A donor in a parabolic dot

The confinement has ω_x = 1, ω_y = 1 and ω_z = 2. In effective atomic units and without spin, H = ½p² + ½x² + ½y² + 2z² − 1/r. Enclose E, the lowest level with L_z = m = 0 and odd parity under z → −z, in the 3D continuum.

Bounds, including intermediate ones, are rounded outwards (lower ones down, upper ones up), and each ε up to which W ≥ 0 is proved is rounded down. Gaps and percentages come from the printed numbers.

Expanded, H = H₀ − 1/r with H₀ = ½p² + ½ρ² + 2z², where ρ² = x² + y². Its transverse frequency is 1. Its spectrum in the sector starts at E₀ = 1 + 1.5·2 = 4.

Dropping the harmonic terms leaves the Coulomb level n = 2, so E ≥ −1/8. Giving 0.115p² to the attraction puts its level n = 2 at −0.125/0.23. Then H₀ − 0.115p² starts at 4·√0.77 ≥ 3.5099. Together, E ≥ 2.9664. From above, the trial function r e^(−λr) with nℓ = 2p has ⟨H⟩ = 0.5λ² − 0.5λ + 10.5/λ², and λ = 2.3 gives E ≤ 3.4799.

To prove E ≥ ε, show that H − ε has no negative eigenvalue. For a share t of the kinetic energy, write H − ε = [t(p² + λ²)/2 − 1/r] + W. The bracket is diagonal in the Sturmians, which are Coulomb functions with the common exponent λ and ⟨1/r⟩ = 1. Its entries are tλn − 1, with n = radial nodes + ℓ + 1, so only the first few are negative. If W ≥ 0, then W ≥ WP(PWP)⁻¹PW for any projector P (Aronszajn), and with P on a few Sturmians that leaves a finite matrix. For one function φ, with w = ⟨s, Wφ⟩ on each Sturmian s, the determinant changes sign, so that one negative eigenvalue is lifted, if ⟨φ, Wφ⟩ + Σw²/(tλn − 1) < 0. Sturmians left out of a table have w = 0.

Take t = 0.1865, λ = 2.5 and ε = 3.023. Then H₀ − 0.09325p² starts at 4·√0.8135 ≥ 3.6077. That is at least ε + tλ²/2 = 3.6058125, so W ≥ 0. For the single Sturmian φ with nℓ = 2p,
  Wφ = [4.0675/r − 6.148 + ½ρ² + 2z²]φ.
The table has each operator's element between s and φ at λ = 1. By scaling, w is their sum with the weights −6.148/2.5 = −2.4592, 0.5/2.5³ = 0.032 and 2/2.5³ = 0.128, plus 4.0675 for s = φ.
s (nℓ) | overlap | ρ² | z² | w | tλn − 1 | w²/(tλn − 1)
2p | 2 | 6 | 9 | 0.4931 | −0.0675 | −3.602
3p | −1 | −9 | −27/2 | 0.4432 | 0.39875 | 0.4926
4p | 0 | 9√10/5 | 27√10/10 | 1.275 | 0.865 | 1.879
4f | 0 | −12√10/5 | 12√10/5 | 0.7286 | 0.865 | 0.6137
5p | 0 | −3√5/5 | −9√5/10 | −0.3005 | 1.33125 | 0.06783
5f | 0 | 6√5/5 | −6√5/5 | −0.2576 | 1.33125 | 0.04985
The last column and ⟨φ, Wφ⟩ = 0.4931 add up to −0.0059 < 0. That lifts the bracket's only negative entry, so E ≥ 3.023.

Now P takes all Sturmians with n ≤ N. The upper bound is Rayleigh–Ritz's in the same shells, with its own λ, and both are checked in interval arithmetic.
N | functions | λ | t | lower | upper | gap/binding | seconds, given λ
2 | 1 | 2.7 | 0.1694 | 3.027 | 3.48 | 0.47 | 0.02
3 | 2 | 3.5 | 0.118 | 3.033 | 3.27 | 0.25 | 0.02
4 | 4 | 2.9 | 0.1525 | 3.0410 | 3.093 | 0.054 | 0.03
6 | 9 | 2.9 | 0.1522 | 3.04304 | 3.0490 | 0.0062 | 0.03
8 | 16 | 4 | 0.09514 | 3.043833 | 3.04434 | 5.3e-4 | 0.03
11 | 30 | 5 | 0.06578 | 3.043903 | 3.0439248 | 2.3e-5 | 0.05
15 | 56 | 6 | 0.04774 | 3.04391910 | 3.04391947 | 3.9e-7 | 0.06
The binding energy obeys 0.95608053 ≤ E₀ − E ≤ 0.95608090, and relative gaps use its lower end. The earlier lower bounds fall short of the best upper one by 331% (free atom), 8.1% (shared kinetic energy) and 2.2% (one-function projection). For a host like GaAs (mass 0.067, permittivity 12.5) the energy unit is 11.7 meV, so this level lies about 11.2 meV below E₀.

Keeping only the lowest angular momenta, at N = 11 and the same λ, with t searched afresh:
max ℓ | its weight in ψ at N = 15 (uncertified) | lower | upper
1 | 0.9572 | 3.035 | 3.18
3 | 0.0413 | 3.04374 | 3.0521
5 | 0.0014 | 3.043894 | 3.04433
7 | 4.6e-5 | 3.043902 | 3.043941

At N = 11 and λ = 5, a small t leaves more Sturmians with tλn < 1, and a large t makes W ≥ 0 fail sooner:
t | 1/(tλ) | W ≥ 0 is proved up to ε = | lower
0.007 | 28.6 | 3.8984 | none found
0.02 | 10.0 | 3.7097 | 3.0425
0.04 | 5.00 | 3.4191 | 3.04373
0.06578 | 3.04 | 3.04395 | 3.043903
0.13 | 1.54 | 2.1059 | 2.105

The best Ritz function's moments (uncertified), with the first trial's in brackets, are ⟨1/r⟩ ≈ 1.00 (1.15), ⟨ρ²⟩ ≈ 0.796 (0.567) and ⟨z²⟩ ≈ 0.687 (0.851).

Other levels, bounded the same way:
sector | level | lower | upper | level − E ≥ | ≤
m = 0, even in z | 1 | 0.54265 | 0.54266 | −2.50127 | −2.50125
m = 1, even in z | 1 | 2.16018 | 2.16022 | −0.88374 | −0.88369
m = 1, odd in z | 1 | 4.29607 | 4.29613 | 1.25215 | 1.25222

Varying a factor on the confining frequencies:
factor | E₀ | binding at least | at most
0.3 | 1.2 | 0.54601 | 0.54603
0.7 | 2.8 | 0.80773 | 0.80776
1 | 4 | 0.95608 | 0.95609
1.4 | 5.6 | 1.12261 | 1.12265